Moment bounds for a ligand-bridged chain of three spin-1 ions, with a hole

The cluster has eight orbitals and nine electrons, with model parameters in eV:
- ions A, B and C: orbitals d₁ and d₂ at ε = −7; U = 6, J = 1
- ligands L and M: orbital p at ε = −4; U = 4
Each atom has Σ εᵢnᵢ + U Σ nᵢ↑nᵢ↓, plus Kanamori's (U − 5J/2)nᵢnⱼ − 2J Sᵢ·Sⱼ + J(c†ᵢ↑c†ᵢ↓cⱼ↓cⱼ↑ + h.c.) for each pair of its orbitals. The hopping −t Σσ (c†ᵢσ cⱼσ + h.c.) has t = 0.8 for A(d₁)–L(p), B(d₁)–L(p), B(d₁)–M(p) and C(d₁)–M(p).

E(S) is this finite model's lowest energy with total spin S, measured from −41 eV, the rounded minimum without hopping. Do high-degree operators on single atoms or bilinears between atoms give the better lower bound?

Bounds are rounded outwards (lower ones down, upper ones up). Gaps and percentages come from the printed numbers, and those marked ≤ are rounded up.

Writing n(s) for n electrons with spin s, the interacting atoms have these lowest energies at and near their fillings:
- A, B and C: 1(1/2) at −7; 2(0) at −9; 2(1) at −11; 3(1/2) at −8
- L and M: 0(0) at 0; 1(1/2) at −4; 2(0) at −4

Without hopping, a lowest state has 2(1) on A, 1(1/2) on L, 2(1) on B, 2(0) on M and 2(1) on C, at −11 − 4 − 11 − 4 − 11. With it, numerical eigenvectors give E(1/2) ≤ −1.2200, E(3/2) ≤ −1.2220, E(5/2) ≤ −1.2145 and E(7/2) ≤ −0.5420. For certified lower bounds we minimize ⟨H⟩ over symmetric moments that make ⟨X†Y⟩ positive semidefinite for X and Y in one list for the whole cluster, in a state annihilated by Σnᵢ − 9, by the total Sᶻ − S and S⁺, and by operators that lead to an impossible sector. The list always has 1, c, c† and the bilinears within each atom.

One route adds the bilinears between atoms, which gives the D, Q and G conditions. The other makes each interacting atom's density matrix positive, and adds the spin-½ parts of its cubic operators c†cc and quintic ones c†c†ccc, with adjoints, in which just one orbital, a hopping one, appears an odd number of times. For example, with A's orbitals numbered in order, the commutator of c₁↑ with that atom's energy is −7c₁↑ + 6n₁↓c₁↑ + 3n₂↑c₁↑ + 4n₂↓c₁↑ − S⁻₂c₁↓ + c†₁↓c₂↓c₂↑. Spin dressing adds Sᶻc↑ + S⁻c↓, with an ion's spin and another atom's hopping electron.

constraints | moments for each S | seconds | E(1/2) ≥ | E(3/2) ≥ | E(5/2) ≥ | gap/|E(3/2)|
atomic density matrices | 130, 130, 130 | 0.3 | −3.769 | −3.520 | −2.948 | 188%
those + cubic | 264, 264, 264 | 0.7 | −1.708 | −1.687 | −1.532 | 38%
those + cubic + quintic | 484, 484, 484 | 1.4 | −1.704 | −1.684 | −1.518 | 38%
DQG | 438, 438, 438 | 2.0 | −1.450 | −1.398 | −1.2147 | 14%
DQG + atomic density matrices | 448, 448, 448 | 3.4 | −1.446 | −1.395 | −1.2147 | 14%
both routes | 746, 746, 746 | 5.6 | −1.409 | −1.370 | −1.2146 | 12%
both + spin dressing | 1046, 1046, 1046 | 11 | −1.3159 | −1.3080 | −1.2146 | 7.0%

For the quartet, which hopping takes down to −1.22 eV, the atomic route leaves 2.6 times the gap that DQG does. The trial states put the doublet 2 meV above the quartet, but the best bracket on E(1/2) is 95.9 meV wide, so the table doesn't prove that order. These are some uncertified optimal moments for S = 3/2, each rounded on its own, where a hop is Σσ (c†c + h.c.).

mean of | first row | with cubic | DQG | last row | trial state, symmetrized
electrons in A(d₁) | 1.000 | 1.041 | 1.029 | 1.024 | 1.018
electrons in A(d₂) | 1.000 | 1.000 | 1.001 | 1.000 | 1.000
electrons in L(p) | 1.500 | 1.440 | 1.452 | 1.464 | 1.477
electrons in B(d₁) | 1.000 | 1.038 | 1.034 | 1.024 | 1.011
electrons in B(d₂) | 1.000 | 1.000 | 1.001 | 1.000 | 1.000
spin squared on A | 1.985 | 1.891 | 1.914 | 1.913 | 1.935
spin squared on B | 1.980 | 1.806 | 1.792 | 1.777 | 1.779
hop A(d₁)–L(p) | 1.171 | 0.890 | 0.633 | 0.618 | 0.530
hop L(p)–B(d₁) | 1.060 | 0.825 | 0.827 | 0.833 | 0.852
spin product of A and B | −0.391 | −0.083 | 0.045 | 0.143 | 0.287

Scaling every hopping changes the comparison as follows.

S | factor | E(S) ≤ | with cubic | gap | DQG | gap
1/2 | 0.25 | −0.0834 | −0.1405 | 68% | −0.1114 | 34%
1/2 | 0.5 | −0.3277 | −0.516 | 57% | −0.4215 | 29%
1/2 | 2 | −4.0045 | −4.864 | 21% | −4.350 | 8.6%
1/2 | 4 | −11.2982 | −12.167 | 7.7% | −11.612 | 2.8%
3/2 | 0.25 | −0.0842 | −0.1392 | 65% | −0.1097 | 30%
3/2 | 0.5 | −0.3301 | −0.510 | 54% | −0.4111 | 25%
3/2 | 2 | −3.9687 | −4.804 | 21% | −4.188 | 5.5%
3/2 | 4 | −11.2002 | −12.035 | 7.5% | −11.345 | 1.3%
5/2 | 0.25 | −0.084612 | −0.1335 | 58% | −0.084661 | 0.058%
5/2 | 0.5 | −0.33089 | −0.483 | 46% | −0.33100 | 0.033%
5/2 | 2 | −3.84716 | −4.244 | 10% | −3.84718 | ≤0.01%
5/2 | 4 | −10.25668 | −10.606 | 3.4% | −10.25669 | ≤0.01%